A lower bound worked in full for thiozone (S₃) with S1–S2–S3 at 150°, (4e, 3o)

The model geometry is C2v, with these bond lengths in Å: S1–S2, S2–S3 1.93. Angle: S1–S2–S3 118°. From there the angle S1–S2–S3 is set to 150°. H is the Coulomb Hamiltonian of 4 electrons in the 3 natural orbitals of a ¹A₁ CASSCF/cc-pVDZ solution, with 22 inner orbitals (11 a₁, 1 a₂, 2 b₁, 8 b₂) kept full.

Orbitals (C2v labels; main atomic weights):
1 (b₁): π(S–S); S2 3p 66%, S1/S3 3p 33%
2 (a₂): nonbonding π; S1/S3 3p 98%
3 (b₁): π*(S–S); S 3p 99%

With E_pq = Σ_σ a†_pσ a_qσ, and leaving out the constant energy of the nuclei and inner orbitals, H = Σ h_pq E_pq + ½ Σ (pq|rs)(E_pq E_rs − δ_qr E_ps). The integrals below, rounded to whole millihartrees (mEh), define this finite model, whose lower bounds say nothing about the continuum. Those not related to them by permutation symmetry are zero.
h₁₁ = −1362, h₂₂ = −1147, h₃₃ = −1071, h₁₃ = −66
(11|11) = 362, (22|22) = 304, (33|33) = 307, (11|22) = 274, (11|33) = 306, (22|33) = 294
(12|12) = 67, (13|13) = 66, (23|23) = 110
(11|13) = 62, (12|23) = −79, (13|22) = −26, (13|33) = 7

Enclose its lowest singlet energy E by a trial state and a certificate short enough to check.

Energy bounds are rounded outwards (lower ones down, upper ones up), and floors on eigenvalues are rounded down. Gaps come from the printed energies.

The determinant Φ with occupations |220⟩ has E₀ = 2h₁₁ + 2h₂₂ + (11|11) + (22|22) + 4(11|22) − 2(12|12) = −3390. These orthogonal functions have its spin:
E₃₂²Φ/2, with coupling to Φ (23|23) = 110, lies −2h₂₂ + 2h₃₃ − (22|22) + (33|33) − 4(11|22) + 4(11|33) + 2(12|12) − 2(13|13) = 285 above it
E₃₁²Φ/2, with coupling to Φ (13|13) = 66, lies −2h₁₁ + 2h₃₃ − (11|11) + (33|33) − 4(11|22) + 4(22|33) + 2(12|12) − 2(23|23) = 521 above it
On Φ and these, H − E₀ has the lower triangle [0; 110, 285; 66, 67, 521]. The coefficients 1, −0.32, −0.08 give E ≤ −3390 − 45.0112/1.1088 ≤ −3430.59. Full CI, which is numerically exact, gives E ≤ −3430.595, so the correlation energy E₀ − E is 40.595 mEh.

On 4 electrons, H is a sum over pairs of K = (h + h′)/3 + v, where h and h′ act on the pair's two electrons and v is their repulsion. A singlet has on average 3 singlet and 3 triplet pairs. Each costs at least K's lowest eigenvalue for its spin (the D condition). The normalized pair 11 has 2×(−1362)/3 + 362 = −546.0, and 12 has (−1362 − 1147)/3 + 274 ± 67. Here are K's blocks, as rounded lower triangles, each with a floor on its eigenvalues that was proved by exact elimination.
Singlet 11, 13, 22, 33: [−546.0; 56.6, −439.0; 67.0, −111.7, −460.7; 66.0, −21.2, 110.0, −407.0] ≥ −642.3
Singlet 12, 23: [−495.3; −127.0, −335.3] ≥ −565.5
Triplet 12, 23: [−629.3; −31.0, −555.3] ≥ −640.7
Triplet 13: −571.0
So E ≥ −3×642.3 − 3×640.7 = −3849.0, a gap of 1031% of the correlation energy.

Holes give the Q condition. The full shell has the Fock elements F₁₁ = −1362 + 362 + 2×274 − 67 + 2×306 − 66 = 27, F₂₂ = −1147 + 304 + 2×274 − 67 + 2×294 − 110 = 116, F₃₃ = −1071 + 307 + 2×306 − 66 + 2×294 − 110 = 260 and F₁₃ = 30, and the energy tr(h + F) = −3177. Its 2 holes have −F for h and the same repulsion, and form one singlet pair.
Singlet 11, 13, 22, 33: [308.00; 45.25, 85.00; 67.00, −111.72, 72.00; 66.00, −32.53, 110.00, −213.00] ≥ −253.60
Singlet 12, 23: [198.00; −135.00, 28.00] ≥ −46.54
So E ≥ −3177 − 253.60 = −3430.60, which is exact but for rounding, since any state of one pair is allowed.